Weighted clusters for the spin-1/2 Heisenberg model in a field on the doubled face-centred cubic lattice, J = (1, 1), h = 6

Spins 1/2 sit on the infinite doubled face-centred cubic lattice (two copies, or layers, joined site by site). Its 3D cell has two sites (A1, A2), and A1(1,0,0) is A1 shifted by (1,0,0) cells. Each cell's 13 bonds form two symmetry classes:
class 1, J₁ = 1: A1–A1(1,0,0), A1–A1(0,1,0), A1–A1(0,0,1), A1–A1(1,−1,0), A1–A1(1,0,1), A1–A1(0,1,1), A2–A2(1,0,0), A2–A2(0,1,0), A2–A2(0,0,1), A2–A2(1,−1,0), A2–A2(1,0,1), A2–A2(0,1,1) (in a layer, making separate nets)
class 2, J₂ = 1: A1–A2 (rungs, making dimers)
H = Σ J Sᵢ·Sⱼ − h Σ Sᶻᵢ counts each bond once, with h = 6 and ħ = 1. Bound the ground-state energy per site, e.

Bounds are rounded outwards (lower ones down, upper ones up), and a tiny safety margin can shift even round values. Gaps and percentages come from the printed numbers.

Let c₁, c₂ be the means of ⟨S·S⟩ over each class and m that of ⟨Sᶻ⟩ over the sites. Then e = 6c₁ + 0.5 c₂ − 6m. Let each bond take the field (6/13)|J| from each end. One bond splits by its total Sᶻ, with levels −0.75, 0.25, −11/52, 37/52. Term by term, e ≥ −(13/2) × 0.75 = −4.8750.

Any state bounds e from above. These repeat a unit along the given cell vectors, perhaps with commuting or disjoint gates on top, so that interval arithmetic can evaluate them on the infinite lattice.
optimized unit | repeated by | e ≤
four unentangled spins | (1,0,0) (1,−1,1) (0,1,1) | −1.625 + 10⁻⁶
four spins with 26 commuting gates exp(−iθSᶻSᶻ), one a bond, in local axes | (1,0,0) (1,−1,1) (0,1,1) | −1.6798
one 16-site cluster | (2,0,2) (1,−1,−1) (0,2,0) | −1.6606
one 16-site cluster joined by four 4-site gates | (2,0,0) (1,0,2) (1,−2,0) | −1.6738

For Anderson's cluster bound, spread one cell's total couplings, 12 for c₁, 1 for c₂ and −12 for m, over the matching terms in a cluster, to make an operator W. Averaged over its symmetry copies, ⟨W⟩ = 2e in the ground state, so e ≥ λ/2 for its lowest eigenvalue λ. The weights can be tuned, and other terms added with weights that cancel over equivalent places, since neither changes that average. These are six of 41 clusters tried with tuned weights, each the best trade-off of bound and simplicity in its size range, except V, picked as a weaker contrast:
I, a class-1 tetrahedron with one of its 28 neighbours: A1, A1(1,0,0), A1(0,1,0), A1(0,0,−1), A2(1,0,0)
II, a class-1 bond with five of its 20 neighbours: A1, A1(1,0,0), A2, A1(0,1,0), A1(0,0,−1), A1(1,−1,0), A1(1,0,1)
III, a class-1 bond with seven of its 20 neighbours: A1, A1(1,0,0), A2, A1(0,1,0), A1(0,0,−1), A1(1,−1,0), A1(1,0,1), A1(0,1,1), A1(0,−1,−1)
IV, a class-2 bond with ten of its 24 neighbours: A1, A2, A1(−1,0,0), A1(0,−1,0), A1(0,0,1), A1(−1,1,0), A1(−1,0,−1), A1(0,1,0), A1(0,0,−1), A1(1,−1,0), A1(1,0,1), A1(1,0,0)
V, a class-1 square with six of its 30 neighbours and two further sites: A1, A1(1,0,0), A1(1,1,1), A1(0,1,1), A1(0,1,0), A1(1,0,1), A2(0,1,0), A2(1,0,1), A2, A2(1,0,0), A2(0,1,1), A2(1,1,1)
VI, A1 with its 13 neighbours: A1, A2, A1(1,0,0), A1(−1,0,0), A1(0,1,0), A1(0,−1,0), A1(0,0,1), A1(0,0,−1), A1(1,−1,0), A1(−1,1,0), A1(1,0,1), A1(−1,0,−1), A1(0,1,1), A1(0,−1,−1)

The table has certified lower bounds on e, with the number of free weights in brackets. The gap is from a row's best bound to the best trial state's energy, relative to that energy's magnitude, 1.6798.
cluster | sites | bonds by class | equal weights | tuned weights | added pair terms | added three-site terms | gap | seconds
I | 5 | 6+1 | −2.3933 | −2.0449 (3) | −2.0417 (5) | −2.0417 (8) | 22% | 0.1
II | 7 | 11+1 | −2.6328 | −1.9987 (6) | −1.9805 (14) | −1.9601 (36) | 17% | 0.8
III | 9 | 17+1 | −2.4995 | −1.9622 (9) | −1.9399 (27) | −1.9079 (93) | 14% | 3
IV | 12 | 26+1 | −2.4521 | −1.9046 (7) | −1.8923 (25) | −1.8663 (117) | 11% | 23
V | 12 | 24+6 | −2.0552 | none free | none free | none free | 22% | 0.6
VI | 14 | 36+1 | −2.3170 | −1.8638 (3) | −1.8607 (5) | not run | 11% | 6
On VI, tuned weights close 71% of the gap from −2.3170 and added pair terms 0.49%. The 9 sites of III beat the 12 of V by 0.1473.

Number the sites of VI from 1 to 14. Each row's terms share its weight evenly.
for | terms | equal weight | mean in a ground state of that W | tuned weight
c₁ | 1–3, 1–4, 1–5, 1–6, 1–7, 1–8, 1–9, 1–10, 1–11, 1–12, 1–13, 1–14 | 4 | −0.265 | 7.26
c₁ | 3–5, 3–8, 3–9, 3–11, 4–6, 4–7, 4–10, 4–12, 5–8, 5–10, 5–13, 6–7, 6–9, 6–14, 7–11, 7–13, 8–12, 8–14, 9–11, 9–14, 10–12, 10–13, 11–13, 12–14 | 8 | 0.250 | 4.74
c₂ | 1–2 | 1 | −0.430 | 1
m | 1 | −6/7 | −0.409 | −4.23
m | 2 | −6/7 | 0.455 | −0.76
m | 3, 4, 5, 6, 7, 8, 9, 10, 11, 12, 13, 14 | −72/7 | 0.496 | −7.01
Equal weights let m be −0.409 on site 1 but 0.496 on the equivalent site 3. Tuning gives these two terms the weights −4.2 and −0.58, and both means become 0.259 in a mixture of the tuned W's lowest states. For total Sᶻ = 1, 2, 3, 4, 5, W's lowest levels are −3.4159, −3.6457, −3.7280, −3.6964, −3.6703, and no other sector goes below the least of them. With these rounded weights, interval Cholesky factorization proves W ≥ −3.7281, so e ≥ −1.8641. The table's −1.8638 comes from a separate certificate, with the weights tuned to seven decimals.

That optimum still tells apart operators that the lattice makes equivalent. Added terms equalize the set below, the best of up to four tried, using one of the two further free weights.
added terms | mean beforehand | weight
Sᶻ₁Sᶻ₃, Sᶻ₁Sᶻ₅, Sᶻ₁Sᶻ₇, Sᶻ₁Sᶻ₉, Sᶻ₁Sᶻ₁₁, Sᶻ₁Sᶻ₁₃, Sᶻ₁Sᶻ₄, Sᶻ₁Sᶻ₆, Sᶻ₁Sᶻ₈, Sᶻ₁Sᶻ₁₀, Sᶻ₁Sᶻ₁₂, Sᶻ₁Sᶻ₁₄ | 0.041 | 1.136
Sᶻ₃Sᶻ₁₁, Sᶻ₄Sᶻ₆, Sᶻ₄Sᶻ₇, Sᶻ₄Sᶻ₁₀, Sᶻ₃Sᶻ₅, Sᶻ₅Sᶻ₁₃, Sᶻ₆Sᶻ₇, Sᶻ₆Sᶻ₉, Sᶻ₇Sᶻ₁₁, Sᶻ₇Sᶻ₁₃, Sᶻ₃Sᶻ₈, Sᶻ₅Sᶻ₈, Sᶻ₃Sᶻ₉, Sᶻ₉Sᶻ₁₁, Sᶻ₅Sᶻ₁₀, Sᶻ₁₀Sᶻ₁₃, Sᶻ₄Sᶻ₁₂, Sᶻ₈Sᶻ₁₂, Sᶻ₁₀Sᶻ₁₂, Sᶻ₁₂Sᶻ₁₄, Sᶻ₁₁Sᶻ₁₃, Sᶻ₆Sᶻ₁₄, Sᶻ₈Sᶻ₁₄, Sᶻ₉Sᶻ₁₄ | 0.032 | −1.136
The six earlier weights are now 6.819, 5.181, 1, −4.453, −0.77, −6.777. With this rounding, W ≥ −3.7215, so e ≥ −1.8608, a gain of 0.0033. The table's −1.8607 comes from a separate certificate, with all five free weights tuned to seven decimals.

The best lower bound is the table's entry for VI with added pair terms, whose certificate isn't printed. So −1.8607 ≤ e ≤ −1.6798, which is 0.0548 to 0.2357 below the unentangled state's −1.625.
uncertified mean | optimum of cluster VI | best trial state | difference × coefficient in e
c₁ | −0.0319 | 0.0321 | 0.3840
c₂ | −0.1938 | −0.0794 | 0.0572
m | 0.2621 | 0.3054 | −0.2598
The last column adds up to 0.1814, which differs from cluster VI's gap of 0.1809 owing to rounding.

Retuning cluster IV, without added terms, at other values of h gives these bounds, beside its uncertified means:
h | e ≥ | c₁ | c₂ | m
0 | −1.0895 | −0.15 | −0.38 | 0.00
2 | −1.1850 | −0.14 | −0.36 | 0.09
4 | −1.4558 | −0.10 | −0.30 | 0.18
8 | −2.5182 | 0.05 | −0.05 | 0.35
10 | −3.3751 | 0.25 | 0.25 | 0.50
14 | −5.3751 | 0.25 | 0.25 | 0.50
Used as a trial state at another h, the original ground state has energy e + (−m)(h − 6), which can't be below that row's bound. Since e ≤ −1.6798, h = 8 gives m ≤ (−2.5182 + 1.6798)/(−2) ≤ 0.420 and h = 2 gives m ≥ (−1.1850 + 1.6798)/4 ≥ 0.123.